Ground state of 4 logarithmic charges on the interval (0, 1) beside 2 fixed charges

4 classical unit charges move on the interval (0, 1), with the pair energy −ln|x − x′|. Each also has the energy U(x) = −(1/2) ln|x| − (3/2) ln|x − 1|, from a charge 1/2 fixed at 0 and a charge 3/2 fixed at 1. Find the lowest energy E₀, and how close small clusters come to it from below.

Bounds are rounded outwards (lower ones down, upper ones up). Gaps come from the printed bounds.

With the order fixed, every term is convex, so the energy lies above its tangent plane and a stationary point is that sector's minimum. Following Stieltjes, let y = Π(x − x_i). The force on x_i from the other mobile charges is y″/(2y′), and must equal U′ = −(1/2)/x − (3/2)/(x − 1). So (x² − x)y″ + (4x − 1)y′ vanishes at all 4 zeros of y, and is a multiple of y. The leading power fixes the factor as 28.

The operator acts as x ↦ 4x − 1, x² ↦ 10x² − 4x, x³ ↦ 18x³ − 9x², x⁴ ↦ 28x⁴ − 16x³. Matching powers from the top, each coefficient is the one before times −8/5, −1/2, −1/6, −1/28, so y is proportional to the shifted Jacobi polynomial 210x⁴ − 336x³ + 168x² − 28x + 1, with zeros at 0.049, 0.239, 0.517, 0.796.

The energy needs only symmetric functions. The discriminant Π(x_i − x_j)² is 2⁴·3⁻²·5⁻⁴·7⁻³, while |y(0)| = 2⁻¹·3⁻¹·5⁻¹·7⁻¹ and |y(1)| = 2⁻¹·7⁻¹. So
E₀ = 1.5 ln 3 + 2.5 ln 5 + 3.5 ln 7,
which lies between 12.482198 and 12.482199.

Cluster bounds, for comparison. Averaging over all subsets of m charges, E is 12/(m(m − 1)) times the mean energy of a subset in the weaker field tU, with t = (m − 1)/3. The same equation gives a subset's minimum. The last column is the gap per pair, relative to the unit coupling.
m | t | polynomial | best positions | minimum | factor | lower bound | gap
2 | 1/3 | 35x² − 28x + 2 | 0.079, 0.721 | 1.60016 | 6 | 9.600 | 48%
3 | 2/3 | 595x³ − 714x² + 210x − 10 | 0.059, 0.371, 0.77 | 5.77978 | 2 | 11.559 | 15%